Weighted clusters for the spin-1/2 Heisenberg model on a five-coordinated tetragonal net, J = (0.5, 1, 0.3)

Spins 1/2 sit on an infinite five-coordinated tetragonal net. Its 3D cell has eight sites (A1 to A8), and A3(0,1,0) is A3 shifted by (0,1,0) cells. Each cell's 20 bonds form three symmetry classes:
class 1, J₁ = 0.5: A1–A3, A1–A3(0,1,0), A2–A5(0,1,−1), A2–A5(−1,1,−1), A4–A6, A4–A6(0,1,0), A7–A8(0,1,−1), A7–A8(−1,1,−1) (making chains)
class 2, J₂ = 1: A1–A6(1,0,0), A2–A8(0,2,−1), A3–A4(1,−1,0), A5–A7(1,0,1) (making dimers)
class 3, J₃ = 0.3: A1–A2, A1–A7, A2–A4, A3–A5, A3–A8, A4–A7, A5–A6, A6–A8 (making squares)
H = Σ J Sᵢ·Sⱼ counts each bond once, with ħ = 1. Bound the ground-state energy per site, e.

Bounds are rounded outwards (lower ones down, upper ones up). Unless stated otherwise, gaps and percentages come from the printed numbers.

Let c₁, c₂, c₃ be the means of ⟨S·S⟩ over each class. Then e = 0.5 c₁ + 0.5 c₂ + 0.3 c₃. Adding angular momenta shows c₁ + c₂ ≥ −1 on a two-arm star (A1, A3, A6(1,0,0)), c₂ + 2c₃ ≥ −5/4 on a three-arm star (A1, A2, A7, A6(1,0,0)) and 2c₁ + c₂ ≥ −5/4 on a three-arm star (A1, A3, A3(0,1,0), A6(1,0,0)). Multiplying by 0.2, 0.15 and 0.15 and summing gives e ≥ −0.5750.

Any state bounds e from above. These repeat a unit along the given cell vectors, perhaps with commuting or disjoint gates on top, so that interval arithmetic can evaluate them on the infinite lattice.
optimized unit | repeated by | e ≤
eight unentangled spins | (1,0,0) (0,1,0) (0,0,1) | −0.325 + 10⁻⁶
eight spins with 20 commuting gates exp(−iθSᶻSᶻ), one a bond, in local axes | (1,0,0) (0,1,0) (0,0,1) | −0.4263
two 12-site clusters | (1,1,−1) (1,0,1) (1,−1,0) | −0.4306
two 12-site clusters joined by four 4-site, two 3-site and one 2-site gate | (1,1,−1) (1,0,1) (1,−1,0) | −0.4388

For Anderson's cluster bound, spread one cell's total couplings, 4 for c₁, 4 for c₂ and 2.4 for c₃, over the matching terms in a cluster, to make an operator W. Averaged over its symmetry copies, ⟨W⟩ = 8e in the ground state, so e ≥ λ/8 for its lowest eigenvalue λ. The weights can be tuned, and other terms added with weights that cancel over equivalent places, since neither changes that average. These are six of 47 clusters tried with tuned weights, each the best trade-off of bound and simplicity in its size range, except III, picked as a weaker contrast:
I, a square with two of its twelve neighbours: A1, A3, A4(1,−1,0), A6(1,0,0), A5, A8(1,0,0)
II, A1 with its five neighbours and two further sites: A1, A3, A7, A3(0,1,0), A2, A6(1,0,0), A4, A4(1,0,0)
III, a square with four of its twelve neighbours: A1, A3, A4(1,−1,0), A6(1,0,0), A1(0,−1,0), A4(1,0,0), A2, A7(1,−1,0)
IV, a hexagon with five of its 17 neighbours: A1, A3, A5, A7(1,0,1), A8(0,1,0), A3(0,1,0), A2(1,−1,1), A8(1,1,0), A2(0,−1,1), A6, A8
V, a hexagon with seven of its 17 neighbours: A1, A3, A5, A7(1,0,1), A8(0,1,0), A3(0,1,0), A2(1,−1,1), A8(1,1,0), A2(0,−1,1), A6, A8, A6(1,0,0), A4(1,−1,0)
VI, a hexagon with eight of its 17 neighbours: A1, A3, A5, A7(1,0,1), A8(0,1,0), A3(0,1,0), A6(1,0,0), A4(1,0,0), A2(0,−1,1), A2(1,−1,1), A8(1,1,0), A6, A8, A4(1,−1,0)

The table has certified lower bounds on e, with the number of free weights in brackets. The gap is from a row's best bound to the best trial state's energy, relative to that energy's magnitude, 0.4388.
cluster | sites | bonds by class | equal weights | tuned weights | added pair terms | added four-site terms | gap | seconds
I | 6 | 2+2+2 | −0.5404 | none free | none free | none free | 23% | <0.1
II | 8 | 3+2+4 | −0.5456 | −0.4895 (6) | −0.4850 (8) | −0.4850 (9) | 11% | 0.1
III | 8 | 4+2+2 | −0.5498 | −0.5276 (1) | −0.5268 (2) | none free | 20% | 0.1
IV | 11 | 6+3+5 | −0.5654 | −0.4849 (11) | −0.4771 (26) | not run | 8.7% | 1
V | 13 | 7+5+5 | −0.5278 | −0.4819 (14) | −0.4757 (45) | not run | 8.4% | 9
VI | 14 | 8+6+5 | −0.5280 | −0.4814 (16) | −0.4739 (56) | not run | 8.0% | 17
On VI, tuned weights close 52% of the gap from −0.5280 and added pair terms 8.4%.

Number the sites of V from 1 to 13. Each row's terms share its weight evenly.
for | terms | equal weight | mean in a ground state of that W | tuned weight
c₁ | 1–2 | 4/7 | −0.311 | 0.26
c₁ | 1–6 | 4/7 | −0.350 | 0.07
c₁ | 3–7 | 4/7 | −0.297 | 1.53
c₁ | 3–9 | 4/7 | −0.312 | 1.55
c₁ | 4–5 | 4/7 | −0.309 | 0.3
c₁ | 4–8 | 4/7 | −0.325 | 0.23
c₁ | 12–13 | 4/7 | −0.405 | 0.06
c₂ | 1–12 | 0.8 | −0.509 | 0.13
c₂ | 2–13 | 0.8 | −0.527 | 0.41
c₂ | 3–4 | 0.8 | −0.478 | 2.84
c₂ | 5–9 | 0.8 | −0.563 | 0.36
c₂ | 7–8 | 0.8 | −0.625 | 0.26
c₃ | 2–3 | 0.48 | −0.178 | 1.31
c₃ | 2–11 | 0.48 | −0.240 | 0.09
c₃ | 3–10 | 0.48 | −0.213 | 0.95
c₃ | 5–6 | 0.48 | −0.275 | 0.1
c₃ | 10–11 | 0.48 | −0.638 | −0.05
Equal weights let c₃ be −0.638 on 10–11 but −0.178 on the equivalent 2–3. Tuning gives these two terms the weights −0.050 and 1.3, and both means become −0.235 in a mixture of the tuned W's lowest states. For total Sᶻ = 1/2, 3/2, 5/2, 7/2, 9/2, W's lowest levels are −3.8547, −3.8536, −3.6927, −3.4363, −3.0300, and no other sector goes below the least of them. With these rounded weights, interval Cholesky factorization proves W ≥ −3.8547, so e ≥ −0.4819.

That optimum still tells apart operators that the lattice makes equivalent. Added terms equalize the sets (a), (b) and (c) in turn, each the best of up to four tried, using eight of the 31 further free weights.
set | added terms | mean just before its turn | weight
(a) | S·S on 1–3 | 0.133 | −0.4
(a) | S·S on 4–6 | 0.146 | 0.05
(a) | S·S on 7–12 | 0.145 | 0.06
(a) | S·S on 9–10 | 0.213 | 0.29
(b) | S·S on 2–10 | 0.189 | 0.22
(b) | S·S on 3–11 | 0.144 | −0.22
(c) | S·S on 3–6 | −0.135 | 0.08
(c) | S·S on 3–12 | −0.136 | 0.05
(c) | S·S on 5–10 | −0.172 | −0.09
(c) | S·S on 6–8 | −0.155 | −0.03
(c) | S·S on 8–12 | −0.143 | −0.01
The 17 earlier weights are now 0.15, 0.09, 1.61, 1.62, 0.27, 0.25, 0.01, 0.18, 0.19, 3.15, 0.19, 0.29, 1.17, −0.01, 1.28, 0.02, −0.06. With this rounding, W ≥ −3.8218, so e ≥ −0.4778, a gain of 0.0041. With unrounded weights, the three steps bring 77%, 17% and 6% of the gain. The table's −0.4757 comes from a separate certificate, with all 45 free weights tuned to seven decimals.

The best lower bound is the table's entry for VI with added pair terms, whose certificate isn't printed. So −0.4739 ≤ e ≤ −0.4388, which is 0.1138 to 0.1489 below the unentangled state's −0.325. Quantum Monte Carlo on 1152 sites at temperature 1/40 gives an uncertified −0.4449 ± 0.0001, 83% of the way from the lower bound to the upper.
uncertified mean | optimum of cluster VI | best trial state | difference × coefficient in e
c₁ | −0.2863 | −0.2546 | 0.0159
c₂ | −0.5336 | −0.5466 | −0.0065
c₃ | −0.2129 | −0.1275 | 0.0256
The last column adds up to 0.0350, which differs from cluster VI's gap of 0.0351 owing to rounding.

Retuning cluster V, without added terms, at other values of J₁ gives these bounds, beside its uncertified means:
J₁ | e ≥ | c₁ | c₂ | c₃
−0.1 | −0.4005 | 0.08 | −0.69 | −0.17
0.1 | −0.4005 | −0.09 | −0.68 | −0.17
0.3 | −0.4303 | −0.21 | −0.61 | −0.22
0.7 | −0.5483 | −0.36 | −0.46 | −0.23
0.9 | −0.6241 | −0.40 | −0.40 | −0.22
1.3 | −0.7914 | −0.43 | −0.34 | −0.19
Used as a trial state at another J₁, the original ground state has energy e + (c₁)(J₁ − 0.5), which can't be below that row's bound. Since e ≤ −0.4388, J₁ = 1.3 gives c₁ ≥ (−0.7914 + 0.4388)/0.8 ≥ −0.441 and J₁ = 0.1 gives c₁ ≤ (−0.4005 + 0.4388)/(−0.4) ≤ −0.095.